Four particles on a line with contact forces, of masses 1, 1, 4 and 1

In the 1D continuum (ħ = 1), four particles with masses 1, 1, 4 and 1 have
H = p₁²/2 + p₂²/2 + p₃²/8 + p₄²/2 − 3δ(x₁₂) − 2δ(x₁₃) − 3δ(x₁₄) − 2δ(x₂₃) − 3δ(x₂₄) − 3δ(x₃₄).
E is the bottom of the spectrum at zero total momentum, with no exchange symmetry imposed. Here xᵢⱼ = xᵢ − xⱼ.

Final and intermediate bounds are rounded outwards (lower ones down, upper ones up). Percentage gaps come from the printed bounds.

1. Pairs. If the momentum k is conjugate to a separation x, the lowest level of ak² − gδ(x) is −g²/(4a). A sum of such terms is at least the sum of their minima, and repulsions can be dropped. If each particle splits its kinetic energy equally among its pairs, they get a = 1/3, 5/24, 1/3, 5/24, 1/3, 5/24, and E ≥ −(3·9/(1/3) + 2·4/(5/24) + 9/(5/24))/4 = −40.65.

2. Local energy. The kinks of ψ = exp(−0.1(15|x₁₂| + 16|x₁₃| + 15|x₁₄| + 16|x₂₃| + 15|x₂₄| + 24|x₃₄|)) cancel every δ. With the particles in a given order, ψ decays along each gap at a rate that sums the coefficients across it. Let Q = Σ (change of rate at a particle)²/(its mass). With rates in units of 0.1, Hψ/ψ = −0.005Q. Up to symmetry the orders are
1234: rates 46, 62, 54; Q = 46² + 16² + 8²/4 + 54² = 5304
1243: rates 46, 62, 56; Q = 46² + 16² + 6² + 56²/4 = 3192
1324: rates 46, 70, 54; Q = 46² + 24²/4 + 16² + 54² = 5432
1342: rates 46, 70, 46; Q = 46² + 24²/4 + 24² + 46² = 4952
1423: rates 46, 70, 56; Q = 46² + 24² + 14² + 56²/4 = 3672
3124: rates 56, 70, 54; Q = 56²/4 + 14² + 16² + 54² = 4152
By Barta's inequality the worst order, 1324, gives E ≥ −0.005·5432 = −27.16.

3. The same ψ as a trial state. An order's weight is its relative multiplicity (1 unless marked) over the product of its rates:
Σ weights = 1/154008 + 1/159712 + 1/173880 + 1/148120 + 1/180320 + 1/211680 ≤ 0.000035527,
Σ weights·Q = 5304/154008 + 3192/159712 + 5432/173880 + 4952/148120 + 3672/180320 + 4152/211680 ≥ 0.15907,
so E ≤ −0.005·0.15907/0.000035527 ≤ −22.38.

Result: −27.16 ≤ E ≤ −22.38. Relative to the trial state's total binding, 22.38, the gaps are 81.6% (equal shares) and 21.4% (local energy). Orders equivalent to 1324 hold 16.2% of ψ², and those equivalent to 1342, with the largest weight, hold 19.0%.

The same argument bounds each pair of fragments. Their largest Q add up to one of these values, each shown for one split:
234 and 1: 31² + 8²/4 + 39² = 2498
124 and 3: 30² + 30² = 1800
123 and 4: 31² + 31² = 1922
34 and 12: 24²/4 + 24² + 15² + 15² = 1170
24 and 13: 15² + 15² + 16² + 16²/4 = 770
So the break-up threshold is at least −0.005·2498 = −12.49, and the cluster is bound by at least 9.89.

Second case. Four particles with masses 1, 1, 1 and 4 have
H = p₁²/2 + p₂²/2 + p₃²/2 + p₄²/8 − 3δ(x₁₂) − 2δ(x₁₃) − δ(x₁₄) − 2δ(x₂₃) − δ(x₂₄) − 2δ(x₃₄).

1. Pairs. If each particle splits its kinetic energy equally among its pairs, they get a = 1/3, 1/3, 5/24, 1/3, 5/24, 5/24, and E ≥ −(9/(1/3) + 2·4/(1/3) + 2/(5/24) + 4/(5/24))/4 = −19.95.

2. Local energy. The kinks of ψ = exp(−0.1(15|x₁₂| + 10|x₁₃| + 8|x₁₄| + 10|x₂₃| + 8|x₂₄| + 16|x₃₄|)) cancel every δ. With rates in units of 0.1, Hψ/ψ = −0.005Q. Up to symmetry the orders are
1234: rates 33, 36, 32; Q = 33² + 3² + 4² + 32²/4 = 1370
1243: rates 33, 36, 36; Q = 33² + 3² + 36² = 2394
1324: rates 33, 49, 32; Q = 33² + 16² + 17² + 32²/4 = 1890
1342: rates 33, 49, 33; Q = 33² + 16² + 16²/4 + 33² = 2498
1423: rates 33, 49, 36; Q = 33² + 16²/4 + 13² + 36² = 2618
3124: rates 36, 49, 32; Q = 36² + 13² + 17² + 32²/4 = 2010
By Barta's inequality the worst order, 1423, gives E ≥ −0.005·2618 = −13.09.

3. The same ψ as a trial state.
Σ weights = 1/38016 + 1/42768 + 1/51744 + 1/53361 + 1/58212 + 1/56448 ≤ 0.00012265,
Σ weights·Q = 1370/38016 + 2394/42768 + 1890/51744 + 2498/53361 + 2618/58212 + 2010/56448 ≥ 0.25593,
so E ≤ −0.005·0.25593/0.00012265 ≤ −10.43.

Result: −13.09 ≤ E ≤ −10.43. Relative to the trial state's total binding, 10.43, the gaps are 91.3% (equal shares) and 25.5% (local energy). Orders equivalent to 1423 hold 14.0% of ψ², and those equivalent to 1234, with the largest weight, hold 21.4%.

The same argument bounds each pair of fragments. Their largest Q add up to one of these values, each shown for one split:
234 and 1: 18² + 8²/4 + 26² = 1016
124 and 3: 23² + 23² = 1058
123 and 4: 25² + 25² = 1250
34 and 12: 16² + 16²/4 + 15² + 15² = 770
24 and 13: 8² + 8²/4 + 10² + 10² = 280
So the break-up threshold is at least −0.005·1250 = −6.25, and the cluster is bound by at least 4.18.